Cluster expansion of a lattice gas on the layered tetragonal lattice: how to share the energy among clusters

The infinite layered tetragonal lattice consists of the integer points (x, y, z), with metric R² = 2x² + 2y² + 3z². Each site has an occupation n = 0 or 1, and H = Σ V nᵢnⱼ + Σ W nᵢnⱼnₖ − Σ μ nᵢ, counting each pair once, with couplings labelled by symmetry class. W₁ acts on every image of the right triangle (0,0,0), (1,0,0), (0,1,0) (4 per site). W₂ acts on every image of the right triangle (0,0,0), (1,0,0), (0,0,1) (8 per site).

class | R² | example | pairs per site
1 | 2 | (0,0,0) to (1,0,0) | 2
2 | 3 | (0,0,0) to (0,0,1) | 1
3 | 4 | (0,0,0) to (1,1,0) | 2

Bound the ground-state energy per site, E₀, for (V₁, V₂, V₃, W₁, W₂, μ) = (12, 6, 2, 1, −2, 8), (4, 1, −2, −1, 1, 18) and (12, 5, 12, 6, 3, 32).

With spatial averages θ = ⟨n⟩, P = ⟨nᵢnⱼ⟩ and T = ⟨nᵢnⱼnₖ⟩, the energy per site is E = 2V₁P₁ + V₂P₂ + 2V₃P₃ + 4W₁T₁ + 8W₂T₂ − μθ. If a cluster's energy ε averages to E over its symmetry images, then E₀ ≥ min ε. Equal shares divide each coefficient by the number of such terms in the cluster. Optimized shares, from a linear program, move weight between terms that are congruent under the lattice's symmetries. Consistent marginals also allow differences of congruent products that are not in H, which average to zero too. Every bound is checked exactly on all states. The clusters need not be nested, and a site's letter also stands for its value.

sites | cluster | terms in θ, P₁, P₂, P₃, T₁, T₂ | states up to symmetry
7 | a (0,0,−1), b (0,−1,0), c (−1,0,0), d (0,0,0), e (1,0,0), f (0,1,0), g (0,0,1) | 7, 4, 2, 4, 4, 8 | 36
8 | a (0,0,0), b (1,0,0), c (0,1,0), d (1,1,0), e (0,0,1), f (1,0,1), g (0,1,1), k (1,1,1) | 8, 8, 4, 4, 8, 16 | 34
10 | a (0,−1,0), b (−1,0,0), c (0,0,0), d (1,0,0), e (0,1,0), f (0,−1,1), g (−1,0,1), k (0,0,1), l (1,0,1), m (0,1,1) | 10, 8, 5, 8, 8, 16 | 123
12 | a (0,0,0), b (1,0,0), c (0,1,0), d (1,1,0), e (0,0,1), f (1,0,1), g (0,1,1), k (1,1,1), l (0,0,2), m (1,0,2), o (0,1,2), p (1,1,2) | 12, 12, 8, 6, 12, 32 | 378

The 8-site cluster can be checked by hand. The table below lists its states up to symmetry, with their sums of the terms in θ, P₁, P₂, P₃, T₁, T₂, and their energies.
For (12, 6, 2, 1, −2, 8), equal shares for (θ, P₁, P₂, P₃, T₁, T₂) are (−1, 3, 3/2, 1, 1/2, −1), which gives ε₁ ≥ −2.
For (4, 1, −2, −1, 1, 18), equal shares are (−9/4, 1, 1/4, −1, −1/2, 1/2), which gives ε₂ ≥ −12.
For (12, 5, 12, 6, 3, 32), equal shares are (−4, 3, 5/4, 6, 3, 3/2), which gives ε₃ ≥ −10.

abcdefgk | sums of its terms | 2ε₁ | 4ε₂ | 4ε₃
00000000 | 0, 0, 0, 0, 0, 0 | 0 | 0 | 0
00000001 | 1, 0, 0, 0, 0, 0 | −2 | −9 | −16
00000011 | 2, 1, 0, 0, 0, 0 | 2 | −14 | −20
00000110 | 2, 0, 0, 1, 0, 0 | −2 | −22 | −8
00000111 | 3, 2, 0, 1, 1, 0 | 9 | −25 | 12
00001111 | 4, 4, 0, 2, 4, 0 | 24 | −36 | 80
00010001 | 2, 0, 1, 0, 0, 0 | −1 | −17 | −27
00010010 | 2, 0, 0, 0, 0, 0 | −4 | −18 | −32
00010011 | 3, 1, 1, 0, 0, 1 | 1 | −20 | −25
00010110 | 3, 0, 0, 1, 0, 0 | −4 | −31 | −24
00010111 | 4, 2, 1, 1, 1, 2 | 6 | −29 | 13
00011000 | 2, 0, 0, 0, 0, 0 | −4 | −18 | −32
00011001 | 3, 0, 1, 1, 0, 0 | −1 | −30 | −19
00011010 | 3, 1, 0, 0, 0, 0 | 0 | −23 | −36
00011011 | 4, 2, 1, 1, 1, 1 | 8 | −31 | 7
00011110 | 4, 2, 0, 1, 1, 0 | 7 | −34 | −4
00011111 | 5, 4, 1, 2, 4, 2 | 21 | −40 | 81
00110011 | 4, 2, 2, 0, 0, 4 | 2 | −18 | −6
00110101 | 4, 2, 1, 0, 0, 2 | 3 | −23 | −23
00110110 | 4, 1, 1, 1, 0, 1 | 1 | −33 | −17
00110111 | 5, 3, 2, 1, 1, 5 | 7 | −27 | 32
00111100 | 4, 2, 0, 0, 0, 0 | 4 | −28 | −40
00111101 | 5, 3, 1, 1, 1, 2 | 10 | −34 | 9
00111111 | 6, 5, 2, 2, 4, 6 | 20 | −36 | 106
01100110 | 4, 0, 2, 2, 0, 0 | 2 | −42 | −6
01100111 | 5, 2, 2, 2, 1, 2 | 9 | −41 | 26
01101001 | 4, 0, 0, 2, 0, 0 | −4 | −44 | −16
01101011 | 5, 2, 1, 2, 1, 2 | 6 | −42 | 21
01101111 | 6, 4, 2, 3, 4, 4 | 20 | −48 | 106
01110111 | 6, 4, 3, 2, 2, 8 | 11 | −31 | 87
01111011 | 6, 4, 2, 2, 2, 6 | 12 | −36 | 70
01111110 | 6, 4, 2, 2, 2, 4 | 16 | −40 | 58
01111111 | 7, 6, 3, 3, 5, 10 | 22 | −38 | 167
11111111 | 8, 8, 4, 4, 8, 16 | 28 | −36 | 276

For (12, 6, 2, 1, −2, 8), take particles only where x + y + z ≡ 0 mod 2 (2-site cell, space group I4/mmm). Its moments (θ, P₁, P₂, P₃, T₁, T₂) are (1/2, 0, 0, 1/2, 0, 0), so E₀ ≤ −2. The table gives a lowest state of each cluster under equal shares, and its lower bounds. Gaps, in brackets, are relative to the ordering energy (a uniformly random configuration’s energy minus this one’s), 3 + 2 = 5. Consistent marginals gain nothing over optimized shares on these clusters. An entry “same” repeats the bound to its left.

sites | lowest state | equal | optimized
7 | 1010101 | −32/7 (51%) | −8/3 (13%)
8 | 00010010 | −2 | same
10 | 0101010001 | −16/5 (24%) | −8/3 (13%)
12 | 000100100001 | −2 | same

So E₀ = −2. On 7 sites equal shares pick 1010101, which, averaged over the cluster's symmetries, gives ⟨d⟩ = 0 but ⟨a⟩ = 1, although these are congruent.

For (4, 1, −2, −1, 1, 18), take vacancies only where 2x + 2y + z ≡ 0 mod 4 (4-site cell, space group I4/mmm). Its moments are (3/4, 1/2, 1/2, 3/4, 1/2, 1/4), so E₀ ≤ −12. Gaps, in brackets, are relative to the ordering energy, −29/4 + 12 = 19/4. Consistent marginals gain nothing over optimized shares on these clusters.

sites | lowest state | equal | optimized
7 | 1110111 | −136/7 (156%) | −13 (21%)
8 | 01101111 | −12 | same
10 | 1101111011 | −88/5 (118%) | −12
12 | 111101101111 | −79/6 (25%) | −12

So E₀ = −12.

For (12, 5, 12, 6, 3, 32), take particles only where y + z ≡ 0 mod 2 (2-site cell, space group Cmmm). Its moments are (1/2, 1/4, 0, 0, 0, 0), so E₀ ≤ −10. Gaps, in brackets, are relative to the ordering energy, 13/4 + 10 = 53/4. Consistent marginals gain nothing over optimized shares on these clusters.

sites | lowest state | equal | optimized
7 | 1010101 | −128/7 (63%) | −32/3 (5.0%)
8 | 00111100 | −10 | same
10 | 0101010001 | −64/5 (21%) | −32/3 (5.0%)
12 | 001111000011 | −10 | same

So E₀ = −10.

The linear programs for the two largest clusters took 0.06 s on 10 sites and 0.2 s on 12 sites.